Sum-rule bounds on the π polarizability of OHCHCHCHO

C₃H₄O₂ is the planar all-trans zigzag OH–CH–CH–CH–O, numbered 1 to 5 in that order. Its chain bonds lie in the yz plane at ±30° to +y, with the even atoms towards +z, and all its angles are 120°, with the zigzag continued by the H on O1. It has O1–C2 = 1.34, C2–C3 = 1.35, C3–C4 = 1.46, C4–O5 = 1.22, O–H = 0.97 and C–H = 1.09 Å. Ĥ is the Coulomb Hamiltonian of 6 π electrons (32 more are frozen) in 5 orbitals: π₁² π₂² π₃² of Hartree–Fock (RHF) in cc-pVDZ, and the 2 virtual π combinations closest to the STO-3G space. Its rounded integrals define a finite-basis problem, not the continuum one. Energies are in Eh, with totals counted from E(RHF) = −265.640 Eh. The Fock levels are π₁ −0.605 (73% on O1), π₂ −0.520 (51% on O5), π₃ −0.355 (45% on C3), π₄ 0.186 (36% on C2) and π₅ 0.363. Percentages are uncertified weights of orbitals on atoms and, below, of vectors in excitations i → a of the RHF determinant (only the largest are listed).

ψ is the lowest of 50 ¹A′ states (in Cs). An excited state n, at ω above it, has strength s = |⟨n|Y|ψ⟩|², where Y sums the electrons' coordinates. Bound α_yy = 2Σs/ω, and likewise α_zz, in atomic units, from the sums m_k = Σsωᵏ, which are expectation values in ψ, and a sharp floor under ω. Bounds are rounded outwards. Widths are taken from the printed bounds; other table entries, intermediate steps and diagnostics use unrounded values.

Y takes ψ into 49 excited ¹A′ states, as 83% π₃ → π₄ and 4.4% π₂ → π₄. The lowest (79% π₃ → π₄) has ω ≥ Δ = 0.354. Both ψ and Δ come from an untimed diagonalization, and are then verified. The sums are m₀ = 4.56395, m₁ = 1.73480, m₂ = 0.685187 and m₃ = 0.288824. Putting every ω at Δ gives Unsöld's α_yy ≤ 2m₀/Δ = 9.1279/0.354 ≈ 25.8. The mean is a₁ = m₁/m₀ = 0.38011, so by convexity α_yy ≥ 9.1279/0.38011 ≈ 24.01. With the variance b₁² = m₂/m₀ − a₁² ≈ 0.00565, the worst case is a 2×2 matrix with elements a₁, b₁ and a* that has one level at Δ. That needs a* = 0.354 + 0.00565/(0.38011 − 0.354) ≈ 0.570, so α_yy ≤ 9.1279/(0.38011 − 0.00565/0.5703) ≈ 24.66. From m₃ the true element is a₂ ≈ 0.7209, and 9.1279/(0.38011 − 0.00565/0.7209) ≈ 24.519 is a lower bound again. In general the sums through m_2k fix k Lanczos steps, and α_yy = 2m₀/(a₁ − b₁²/(a₂ − b₂²/…)). As the derivatives of 1/ω alternate in sign, this is too low when cut off after a_k (Gauss), and too high when closed by the a* that puts a pole at Δ (Radau):
k | a_k | b_k | a* | α_yy ≥ | ≤ | width/middle
1 | 0.3801 | 0.07515 | 0.5703 | 24.01 | 24.66 | 2.7%
2 | 0.7209 | 0.2611 | 0.8067 | 24.519 | 24.588 | 0.28%
3 | 1.118 | 0.3307 | 0.7048 | 24.5669 | 24.5756 | 0.035%
4 | 1.361 | 0.4689 | 0.6893 | 24.5710 | 24.5725 | 0.0061%

The 4 steps take 0.4 ms. At k = 2, Gauss puts the rounded strengths 4.370 at 0.364 and 0.194 at 0.737, and Radau 3.932 at 0.354, 0.607 at 0.522 and 0.026 at 1.032. The uncertified spectrum's main lines are 3.17 at 0.354 (79% π₃ → π₄), 0.983 at 0.374 (22% π₂ → π₄) and 0.244 at 0.584 (43% π₂ → π₅). Radau's pole at Δ gives 90% of its bound, and the real level 73% of α_yy. The upper side has 23% of the unrounded slack. The oscillator strengths sum to 2m₁ = 3.47, against 6 active electrons.

Z takes ψ into 49 excited ¹A′ states, as 29% π₂ → π₅, 17% π₁ → π₅ and 14% π₃ → π₅. The lowest (79% π₃ → π₄) has ω ≥ Δ = 0.354. Here m₀ = 1.053, so α_zz ≤ 2.107/0.354 ≈ 5.96, and then:
k | a_k | b_k | a* | α_zz ≥ | ≤ | width/middle
1 | 0.5707 | 0.1203 | 0.4208 | 3.69 | 3.93 | 6.3%
2 | 0.6501 | 0.3173 | 0.7931 | 3.841 | 3.880 | 1.0%
3 | 1.117 | 0.4305 | 0.9269 | 3.8669 | 3.8737 | 0.18%

By each table's last row, the difference α_yy − α_zz lies in [20.6973, 20.7056], and its sign is settled at k = 1. At a frequency ν < 0.354, 2/ω becomes 1/(ω − ν) + 1/(ω + ν). At k = 4, the ν² coefficient of α_yy lies in [184.65, 184.82], and α_yy(ν) in:
ν | k = 1 | k = 2 | k = 4
0.11 | [26.20, 27.18] | [26.93, 27.08] | [27.0346, 27.0391]
0.21 | [34.5, 37.4] | [36.50, 37.11] | [36.910, 36.952]
0.32 | [82.4, 128.2] | [105, 126] | [116.6, 121.4]

Changing O1–C2 from 1.34 Å, with new orbitals:
O1–C2 | Δ | m₀ | a₁ | b₁ | α_yy at k = 1 | at k = 4
1.20 Å | 0.342 | 4.943 | 0.3700 | 0.0836 | [26.71, 27.60] | [27.5225, 27.5245]
1.50 Å | 0.359 | 4.192 | 0.3937 | 0.0710 | [21.29, 21.86] | [21.7124, 21.7135]
1.60 Å | 0.359 | 4.012 | 0.4012 | 0.0694 | [20.00, 20.53] | [20.3610, 20.3620]

So α_yy falls at each step from 1.20 Å to 1.60 Å.